A wire network of seven cells at flux 1/3 per square

· · · 1
2 3 4 5
6 6 7 ·

Equal digits mark the unit squares of one cell, and thin wires follow the cells' outlines. With f = 1/3 flux quanta per square, bound the lowest eigenvalue λ of (−i d/ds − a)², where a is the vector potential along a wire and junctions are Kirchhoff. In a superconductor, λ sets the Little–Parks shift of Tc.

Bounds are rounded outwards (lower ones down, upper ones up). Percentages come from the printed bounds.

From the picture's lower left corner, the junctions are at A(1, 2), B(2, 2), C(3, 2), D(4, 2), E(0, 1), F(1, 1), G(2, 1), H(3, 1), I(2, 0). A ring of length P whose flux is δ from an integer costs at least (2πδ/P)². Share out each wire's kinetic energy among rings:

cells enclosed | wires | P | flux | level | share | share×level ≥
1 | CD CD′ | 4 | 1/3 | π²/36 | 1/3 | 0.0913
2 | AE AF EF | 4 | 1/3 | π²/36 | 1/3 | 0.0913
3 | AB AF BG FG | 4 | 1/3 | π²/36 | 1/3 | 0.0913
4 | BC BG CH GH | 4 | 1/3 | π²/36 | 1/3 | 0.0913
5 | CD CH DH | 4 | 1/3 | π²/36 | 1/3 | 0.0913
6 | EF EI FG GI | 6 | 2/3 | π²/81 | 2/3 | 0.0812
7 | GH GI HI | 4 | 1/3 | π²/36 | 1/3 | 0.0913
1, 5 | CD′ CH DH | 6 | 2/3 | π²/81 | 1/6 | 0.0203
2, 3, 6, 7 | AB AE BG EI GH HI | 10 | 5/3 | π²/225 | 1/6 | 0.0073
2, 3, 4, 5, 6, 7 | AB AE BC CD DH EI HI | 12 | 7/3 | π²/324 | 1/6 | 0.0050

No wire's shares may exceed 1 in all, and each wire collects share×level from every ring through it. The phase θ is for later.

wire | cells beside it | ℓ | θ = 2πf∫x dy | share used | cost per probability
AB | 3 | 1 | 0 | 2/3 | 0.0913 + 0.0073 + 0.0050 = 0.1036
AE | 2 | 2 | 0 | 2/3 | 0.0913 + 0.0073 + 0.0050 = 0.1036
AF | 2, 3 | 1 | −2π/3 | 2/3 | 0.0913 + 0.0913 = 0.1826
BC | 4 | 1 | 0 | 1/2 | 0.0913 + 0.0050 = 0.0963
BG | 3, 4 | 1 | −4π/3 | 5/6 | 0.0913 + 0.0913 + 0.0073 = 0.1899
CD | 1, 5 | 1 | 0 | 5/6 | 0.0913 + 0.0913 + 0.0050 = 0.1876
CD′ | 1 | 3 | −2π/3 | 1/2 | 0.0913 + 0.0203 = 0.1116
CH | 4, 5 | 1 | −2π | 5/6 | 0.0913 + 0.0913 + 0.0203 = 0.2029
DH | 5 | 2 | −8π/3 | 2/3 | 0.0913 + 0.0203 + 0.0050 = 0.1166
EF | 2, 6 | 1 | 0 | 1 | 0.0913 + 0.0812 = 0.1725
EI | 6 | 3 | 0 | 1 | 0.0812 + 0.0073 + 0.0050 = 0.0935
FG | 3, 6 | 1 | 0 | 1 | 0.0913 + 0.0812 = 0.1725
GH | 4, 7 | 1 | 0 | 5/6 | 0.0913 + 0.0913 + 0.0073 = 0.1899
GI | 6, 7 | 1 | −4π/3 | 1 | 0.0812 + 0.0913 = 0.1725
HI | 7 | 2 | −2π | 2/3 | 0.0913 + 0.0073 + 0.0050 = 0.1036

The cheapest wire bounds the whole, so λ ≥ 0.0935, set by EI. From above, London's trial state has constant modulus. If its phase winds (0, 0, 0, 1, 0, 1, 0) times around the cells, its loop currents 2πj obey Kirchhoff's equations, with lengths as resistances and winding − flux as the source:

4j₁ − j₅ = −1/3
4j₂ − j₃ − j₆ = −1/3
−j₂ + 4j₃ − j₄ − j₆ = −1/3
−j₃ + 4j₄ − j₅ − j₇ = 1 − 1/3
−j₁ − j₄ + 4j₅ = −1/3
−j₂ − j₃ + 6j₆ − j₇ = 1 − 2/3
−j₄ − j₆ + 4j₇ = −1/3

Thus j ≈ (−0.1034, −0.0972, −0.0740, 0.1157, −0.0803, 0.0187, −0.0497), and Σj×(right side) ≈ 0.2182. Times 4π², over the total length 22, this gives λ ≤ 0.3916. The windings (0, 0, 0, 0, 1, 1, 0) give the next-lowest value, 0.4734.

Solving on each wire gives an exact count. The levels below k² number Σ⌊kℓ/π⌋ plus the negative pivots of the Hermitian matrix with diagonal Σ cot kℓ and off-diagonals −Σexp(iθ)/sin kℓ.

Here every kℓ is below π, so only the pivots count.

k | pivots, A to I | count
0.5254 | 4.02, 4.19, 4.22, 1.59, 1.86, 2.24, 4.63, 2.79, 1.4×10⁻⁵ | 0
0.5255 | 4.02, 4.19, 4.22, 1.58, 1.86, 2.24, 4.63, 2.79, −0.0022 | 1

The count gives 0.27604 ≤ λ ≤ 0.27616. The rings reach 34% of that upper bound, and London's exceeds it by 42%.

The three methods at this and other fields:

flux f | rings' bound, best shares | λ | London's bound | windings
1/16 | 0.0181 | 0.0335 to 0.0336 | 0.0342 | (0, 0, 0, 0, 0, 0, 0)
1/8 | 0.0609 | 0.123 to 0.124 | 0.137 | (0, 0, 0, 0, 0, 0, 0)
3/16 | 0.102 | 0.204 to 0.205 | 0.227 | (0, 0, 0, 0, 0, 1, 0)
1/4 | 0.151 | 0.259 to 0.260 | 0.318 | (0, 0, 0, 0, 0, 1, 0)
1/3 | 0.0978 | 0.27604 to 0.27616 | 0.392 | (0, 0, 0, 1, 0, 1, 0)
3/8 | 0.124 | 0.290 to 0.291 | 0.445 | (0, 0, 0, 1, 0, 1, 0)
1/2 | 0.154 | 0.289 to 0.290 | 0.492 | (0, 0, 1, 0, 1, 1, 1)